Is there a gap in a qubit chain with the move 101 ↔ 111?

Each site of an infinite chain has the states |0⟩, |1⟩, and H = Σhᵢ, where hᵢ acts on 3 consecutive sites as P₁ + P₂, with orthogonal projectors on
P₁: 3|101⟩ − |111⟩
P₂: the span of |001⟩, |110⟩
Bound Δ, the infimum of the positive spectrum over all finite defects and domain walls between zero-energy states.

All bounds are rounded outwards (lower ones down, upper ones up). The percentage width comes from the printed bounds, as does the percentage after “at least”, which is rounded down.

Up to period 3, the repeating pattern on which no term acts is 0.

Upper bounds. H maps a finite defect in such patterns only to other shapes and positions of it, and any positive level among these is at least Δ. A search of hundreds of defects for low levels gave these examples:
- …000 100101 000… and …000 100111 000… form a closed class, which stays in place. On it 10H = [[29,−3], [−3,31]]. Here the lowest level is (30 − √10)/10 ≤ 2.684.
- …000 101 000… and …000 111 000… form a closed class, which stays in place. On it 10H = [[19,−3], [−3,21]]. Here the lowest level is (20 − √10)/10 ≤ 1.684.
- …000 1 000… cannot move. On it H = 1.

On 4 sites, h₁+h₂ splits the strings on which it acts into connected classes:
0001 (and 5 more with this spectrum): 1
0101 0111: [[9,−3], [−3,1]]/10, eigenvalues 0, 1
1010 1110: [[9,−3], [−3,11]]/10, characteristic polynomial 10x² − 20x + 9, eigenvalues (10 − √10)/10, (10 + √10)/10
1011 1101 1111: [[9,0,−3], [0,19,−3], [−3,−3,2]]/10, characteristic polynomial (x − 1)(100x² − 200x + 9), eigenvalues (10 − √91)/10, 1, (10 + √91)/10

On 5 sites, h₁+h₂+h₃ has these classes:
00001 (and 9 more with this spectrum): 1
00101 00111: [[19,−3], [−3,11]]/10, eigenvalues 1, 2
00110 (and 1 more with this spectrum): 2
01010 01110 (and 1 more with this spectrum): [[9,−3], [−3,11]]/10, characteristic polynomial 10x² − 20x + 9, eigenvalues (10 − √10)/10, (10 + √10)/10
01011 01101 01111: [[9,0,−3], [0,19,−3], [−3,−3,2]]/10, characteristic polynomial (x − 1)(100x² − 200x + 9), eigenvalues (10 − √91)/10, 1, (10 + √91)/10
10101 10111 11011 11101 11111: [[18,−3,0,−3,0], [−3,10,0,0,−3], [0,0,19,0,−3], [−3,0,0,20,−3], [0,−3,−3,−3,3]]/10, characteristic polynomial (x − 1)(1000x⁴ − 6000x³ + 12080x² − 8502x + 675), eigenvalues 0.0905, 1, 1.67, 1.95, …
10110 11010 11110: [[19,0,−3], [0,19,−3], [−3,−3,12]]/10, eigenvalues 1, 19/10, 21/10

A short certificate, checked exactly, is M = 0.1{h₁,h₂} + 0.25{h₂,h₃} + 0.9{h₃,h₄} − 0.25{h₄,h₅} + 0.2{h₁,h₃} + 0.2{h₂,h₄} + 0.6{h₃,h₅} + 0.4{h₁,h₄} + 0.6{h₂,h₅} + {h₁,h₅} + ΣᵢΣ_P aᵢ(P) Pᵢ ≥ 0, where h = ΣP:
projector | a₁, a₂, a₃, a₄, a₅ | 1 − Σa
P₁ | 0.02, 0.05, −0.2, 0.2, 0.67 | 0.26
P₂ | 0.01, 0.06, 0.15, 0.5, 0.02 | 0.26
The anticommutators have total weight 1 at each distance up to 4, as in H², and farther terms commute and have products ≥ 0. So the translates of M add up to at most H² − 0.26H, and Δ ≥ 0.26.

Lower bounds. Let εₘ be the least nonzero level of m consecutive terms with open ends. Terms more than 2 apart commute, so their products are ≥ 0, and ‖h‖ ≤ 1. Squaring the block and adding its translates, as Knabe did, then gives Δ ≥ (mεₘ − 2²)/(m − 2), which no length below makes positive. More flexibly, a semidefinite program makes Σᵢⱼhᵢhⱼ/(m − |i − j|) − γΣhᵢ/m + Y⊗1 − 1⊗Y ≥ 0 on the block, where Y acts on the excited states of m − 1 terms, within each class of strings that they connect. Over all translates Y cancels and only distant products are missing, so H² ≥ γH and Δ ≥ γ.
m | largest matrix | εₘ ≥ | in the class of | unknowns in Y | γ | seconds
3 | 5 | 0.0460 | 01011 | 16 | 0.223 | 0.04
4 | 8 | 0.0905 | 010101 | 48 | 0.282 | 0.09
5 | 13 | 0.1382 | 0101011 | 124 | 0.379 | 0.2
6 | 21 | 0.1857 | 01010101 | 320 | 0.474 | 0.4
7 | 34 | 0.2333 | 010101011 | 832 | 0.569 | 1
8 | 55 | 0.2810 | 0101010101 | 2184 | 0.665 | 4
9 | 89 | 0.3286 | 01010101011 | 5784 | 0.760 | 34

What mattered at m = 7. Each version of that inequality is limited by a worst block state (uncertified), whose products at distance 0, 1, … add up to about the best γ, in units of its energy. With Y = 0 it has ≈0, 10, 21, 20, 20, 20, 9% of its energy on successive terms, whereas Y forces equal shares.
version | % of its energy in the leading parts of h | products by distance | γ
Y = 0 | P₂: 56, P₁: 44 | 1.000, −0.997, 0.052, 0.051, 0.044, 0.014, ≈0 | 0.163
no products beyond distance 2 | P₂: 57, P₁: 43 | 1.000, −0.798, 0.043 | 0.244
full | P₂: 60, P₁: 40 | 1.000, −0.803, 0.056, 0.083, 0.096, 0.083, 0.056 | 0.569

So 0.760 ≤ Δ ≤ 1, a width of 24% of the upper bound. The level ε₉ ≤ 0.3287, with ≈0, 8, 14, 14, 15, 14, 14, 14, 7% of its energy on successive terms, lies at least 56% below Δ: the ends put it inside the bulk gap.